Cutting a C₂₁H₁₅ radical with four hexagons into fragments: lower bounds in the Hubbard model

The molecule is C₂₁H₁₅, with the SMILES [CH2]c1cccc2ccc3cccc(-c4ccccc4)c3c12. Its 21 carbons, numbered in that order, have one π orbital each, and the 24 bonds are 1–2–…–19, 20–21, 2–21, 6–21, 9–20, 13–20 and 14–19. The Hamiltonian is H = −t Σ hᵢⱼ + U Σ nᵢ↑nᵢ↓, where hᵢⱼ = Σσ (c†ᵢσ cⱼσ + h.c.) hops along a bond. Here t = 1 and U = 4, so energies are in units of t.

We bound E₀, the lowest energy of this finite lattice model with 21 π electrons, using interacting pieces of at most six atoms.

Bounds are rounded outwards (lower ones down, upper ones up), unless marked “about”. Gaps and percentages come from the printed numbers.

From above, the best determinant found gives −11.071 and a matrix-product state of bond dimension 300 gives E₀ ≤ −13.476, with a hopping energy of −23.1. For a lower bound, put xᵢ = nᵢ − 1 and qᵢ = xᵢ²/2. Since Σxᵢ = 0, the on-site terms equal 4Σqᵢ. If H is cut into pieces, E₀ is at least the sum of their lowest eigenvalues, each taken over all electron numbers N and spins S (Anderson's bound).

Start with the stars (an atom and its neighbours). A piece that lies inside a larger one is dropped. Each term is shared equally among those of the 20 pieces that contain it. Like pieces share a row.

piece | how many | N, S | energy ≥
−h₁₂ − (1/2)(h₂₃ + h₂,₂₁) + 4q₁ + (4/3)(q₂ + q₃) + q₂₁ | 1 | 4, 1 | −1.4254
−(1/2)(h₂₃ + h₃₄) + (4/3)(q₂ + q₃ + q₄) | 6 | 3, 1/2 | −0.7932
−(1/2)(h₂,₂₁ + h₆,₂₁ + h₂₀,₂₁) + (4/3)q₂ + q₆ + q₂₀ + q₂₁ | 2 | 4, 1 | −1.1430
−(1/2)(h₄₅ + h₅₆) + (4/3)(q₄ + q₅) + q₆ | 7 | 3, 1/2 | −0.8247
−(1/2)(h₅₆ + h₆₇ + h₆,₂₁) + (4/3)(q₅ + q₇) + q₆ + q₂₁ | 3 | 4, 1 | −1.1152
−(1/2)(h₉,₂₀ + h₁₃,₂₀ + h₂₀,₂₁) + q₉ + q₁₃ + q₂₀ + q₂₁ | 1 | 4, 1 | −1.1701

So E₀ ≥ −1.4254 − 6×0.7932 − 2×1.1430 − 7×0.8247 − 3×1.1152 − 1.1701 = −18.7592. The pieces' ground states disagree: ⟨h₂₃⟩ is 0.76 in {1, 2, 3, 21} but 1.22 in {2, 3, 4} (the symmetry-averaged trial state has 0.91), and ⟨q₂₁⟩ is 0.056 in {1, 2, 3, 21} but 0.183 in {2, 6, 20, 21} (the trial state has 0.131). Moving a little of a term to the piece where it contributes the higher energy raises the sum.

The next table tunes the shares, then adds a free-electron piece that spans the whole graph (its minimum is −Σ|one-electron levels|), and then lets overlapping pieces trade terms Sᵢ·Sⱼ, xᵢxⱼ and longer hops that cancel in the sum. A linking piece is a bond that those rings miss, with its neighbours if that makes at most six.

pieces | how many | atoms in each | equal | tuned | free piece | trades | gap/hopping energy | seconds
bonds | 24 | 2 | −31.52 | −31.40 | −23.83 | −23.83 | 45% | 4.6
stars | 20 | 3–4 | −18.76 | −16.40 | −16.40 | −16.24 | 12% | 7.6
connected triples | 34 | 3 | −20.71 | −18.88 | −18.37 | −18.34 | 21% | 17
hexagons with linking pieces | 6 | 4–6 | −16.91 | −15.95 | −15.86 | −15.67 | 9.5% | 19
connected sets of four | 56 | 4 | −20.63 | −15.90 | −15.90 | −15.42 | 8.4% | 80
bonds with all their neighbours | 23 | 4–6 | −18.39 | −15.51 | −15.51 | −14.97 | 6.5% | 74

For the bonds with all their neighbours, the three steps remove 59%, 0% and 11% of the equal shares' gap. The connected sets of four end above the hexagons with linking pieces, although the latter have up to six atoms. Without the free piece, the tuned bonds do worse than simply dropping U, which gives about −28.63.

Here is a whole certificate on the hexagons with linking pieces, with the shares from the column “free piece” rounded. A piece's slack is its mean in the trial state less its bound.

piece | copies | N, S | energy ≥ | slack
−h₁₂ − 0.6h₂₃ − 0.8h₂,₂₁ + 4q₁ + 4.2q₂ − 0.1q₃ + 0.9q₂₁ | 1 | 4, 1 | −1.483 | 0.212
−0.4h₂₃ − (h₃₄ + h₄₅) − 0.9h₅₆ − 0.2h₆,₂₁ − 0.2q₂ + 4.1q₃ + 4(q₄ + q₅) + 1.8q₆ + 0.3q₂₁ | 1 | 5, 1/2 or 7, 1/2 | −2.215 | 0.296
−0.9(h₆₇ + h₈₉) − 0.6(h₆,₂₁ + h₉,₂₀) − h₇₈ − 0.7h₂₀,₂₁ + 2.2(q₆ + q₉) + 4(q₇ + q₈) + 2.5q₂₀ + 2.8q₂₁ | 1 | 6, 0 | −3.035 | 0.790
−0.9h₉,₁₀ − 0.2h₉,₂₀ − (h₁₀,₁₁ + h₁₁,₁₂) − 0.4h₁₂,₁₃ + 1.8q₉ + 4(q₁₀ + q₁₁ + q₁₂) − 0.1q₁₃ + 0.1q₂₀ | 1 | 6, 0 | −2.216 | 0.241
−0.6h₁₂,₁₃ − h₁₃,₁₄ − 0.8h₁₃,₂₀ − 0.5(h₁₄,₁₅ + h₁₄,₁₉) + 4.1q₁₃ + 3.6q₁₄ + 0.2(q₁₅ + q₁₉) + 1.4q₂₀ | 1 | 6, 0 | −2.176 | 0.420
−0.5(h₁₄,₁₅ + h₁₄,₁₉) − (h₁₅,₁₆ + h₁₆,₁₇ + h₁₇,₁₈ + h₁₈,₁₉) + 0.4q₁₄ + 3.8(q₁₅ + q₁₉) + 4(q₁₆ + q₁₇ + q₁₈) | 1 | 6, 0 | −3.089 | 0.089
−0.2(h₂,₂₁ + h₆,₂₁ + h₉,₂₀ + h₁₃,₂₀) − 0.1(h₅₆ + h₆₇ + h₈₉ + h₉,₁₀) − 0.3h₂₀,₂₁ | 1 | free | −1.745 | 0.434

So E₀ ≥ −1.483 − 2.215 − 3.035 − 2.216 − 2.176 − 3.089 − 1.745 = −15.959. The slacks add up to 2.482, which is this certificate's gap up to rounding, and 32% of that lies in the piece on {6, 7, 8, 9, 20, 21}. The best entry in the table of all the cuts gives −14.97 ≤ E₀ ≤ −13.476.